Counting the bound states of a sech-type well in two-dimensional hyperbolic space

(a) A particle in two-dimensional hyperbolic space of curvature −1 has H = −∇² + V with V = −8 sech²r + 6 sech⁴r (ħ²/2m = 1), where r is the distance from a fixed point. How many levels E₀ < E₁ < … lie below the continuum among radial states? Also enclose the highest of them.
(b) As in (a), with V = −20 sech²r + 6 sech⁴r.

Bounds are rounded outwards (lower ones down, upper ones up). Gaps and percentages come from the rounded numbers as printed.

(a) All levels below are those among radial states. Here ∇²ψ = ψ″ + ψ′ coth r, with weight sinh r. Put y = sech²r ∈ (0, 1], so that y′ = −2y tanh r, tanh²r = 1 − y and V = 6y² − 8y. The continuum starts at 1/4, which is also the min–max value of any level that doesn't exist.

The Pöschl–Teller potential V₀ = −35y/4 has levels eₙ = 1/4 − (2 − 2n)² for n < 1, and a continuum from 1/4. Since
  V − V₀ = 3y/4 + 6y² ≥ 0
min–max gives E₁ ≥ 1/4. So there is at most one level among radial states.

Take ψ = (1 − y/4)φ with φ = (sech r)^(3/2), so that ψ′/φ = (7y/8 − 3/2) tanh r. Averaging over the normalized φ², ⟨yⁿ⁺¹⟩/⟨yⁿ⟩ = (n + 1)/(n + 2), so ⟨y⟩ = 1/2, ⟨y²⟩ = 1/3, ⟨y³⟩ = 1/4 and ⟨y⁴⟩ = 1/5. Then
  norm = ⟨1 − y/2 + y²/16⟩ = 1 − 1/4 + 1/48 = 37/48
  kinetic = ⟨9/4 − 39y/8 + 217y²/64 − 49y³/64⟩ = 9/4 − 39/16 + 217/192 − 49/256 = 577/768
  potential = ⟨−8y + 10y² − 7y³/2 + 3y⁴/8⟩ = −4 + 10/3 − 7/8 + 3/40 = −22/15
and E₀ ≤ (577/768 − 22/15)/(37/48) = −2747/2960 < −0.928. That is below 1/4, so the count among radial states is exactly one.

For real W(r), integrating ‖ψ′ + Wψ‖² by parts gives H = A†A + U, with A = d/dr + W and U = V + div W − W², where div W = W′ + W coth r. As A†A ≥ 0, E₀ ≥ inf U, and a number lies under U if the difference can be written with no negative term. With W = (a + by) tanh r, U = a − a² + (a² − 2ab + a − b − 8)y + (2ab − b² + 3b + 6)y² + b²y³, and inf U is largest near a = 1.60 and b = −1.00. For W = (8/5 − y) tanh r,
  div W = 8/5 + 13y/5 − 3y² and W² = 64/25 − 144y/25 + 21y²/5 − y³
  U = −24/25 + 9y/25 − 6y²/5 + y³
  U + 24/25 = 9y/25 − 6y²/5 + y³ = y(y − 3/5)² ≥ 0
so E₀ ≥ −24/25 = −0.96.

So −0.960 ≤ E₀ ≤ −0.928, a gap of 2.7% of its binding energy (1.18). Numerically (uncertified) E₀ ≈ −0.9334. On the same scale the lower bound misses it by 2.3%, and the upper by 0.46%.

(b) Put y = sech²r ∈ (0, 1], so that y′ = −2y tanh r, tanh²r = 1 − y and V = 6y² − 20y.

The Pöschl–Teller potential V₀ = −20y has levels eₙ = 1/4 − (7/2 − 2n)² for n < 7/4, and a continuum from 1/4. Since
  V − V₀ = 6y² ≥ 0
min–max gives E₂ ≥ 1/4. So there are at most two levels among radial states.

Take φ = (sech r)^(3/2) and the orthogonal χ = (y − 1/2)φ. Matrix elements are taken as (g, Hh) = ∫(g′h′ + Vgh). Averaging over the normalized φ², ⟨yⁿ⁺¹⟩/⟨yⁿ⟩ = (n + 1)/(n + 2), so ⟨y⟩ = 1/2, ⟨y²⟩ = 1/3, ⟨y³⟩ = 1/4 and ⟨y⁴⟩ = 1/5. Then
  (φ, Hφ) = ⟨9/4 − 89y/4 + 6y²⟩ = 9/4 − 89/8 + 2 = −55/8
  (φ, Hχ) = ⟨−9/8 + 131y/8 − 113y²/4 + 6y³⟩ = −9/8 + 131/16 − 113/12 + 3/2 = −41/48
  (χ, Hχ) = ⟨9/16 − 173y/16 + 39y² − 153y³/4 + 6y⁴⟩ = 9/16 − 173/32 + 13 − 153/16 + 6/5 = −33/160
  ‖χ‖² = ⟨1/4 − y + y²⟩ = 1/4 − 1/2 + 1/3 = 1/12
The Ritz values solve (E + 55/8)(E + 99/40) = 1681/192, so E₀ ≤ −187/40 − √((11/5)² + 1681/192) < −8.362 and E₁ ≤ −187/40 + √((11/5)² + 1681/192) < −0.987. That is below 1/4, so the count among radial states is exactly two.

The Pöschl–Teller potential V₀ = −63y/4 has levels eₙ = 1/4 − (3 − 2n)² for n < 3/2, and a continuum from 1/4. Since
  V − V₀ + 23/30 = 23/30 − 17y/4 + 6y² = 6(y − 17/48)² + 9/640 ≥ 0
min–max gives E₁ ≥ −3/4 − 23/30 = −91/60.

So −1.517 ≤ E₁ ≤ −0.987, a gap of 42% of its binding energy (1.25). Numerically (uncertified) E₁ ≈ −0.9997. On the same scale the lower bound misses it by 41%, and the upper by 1.0%.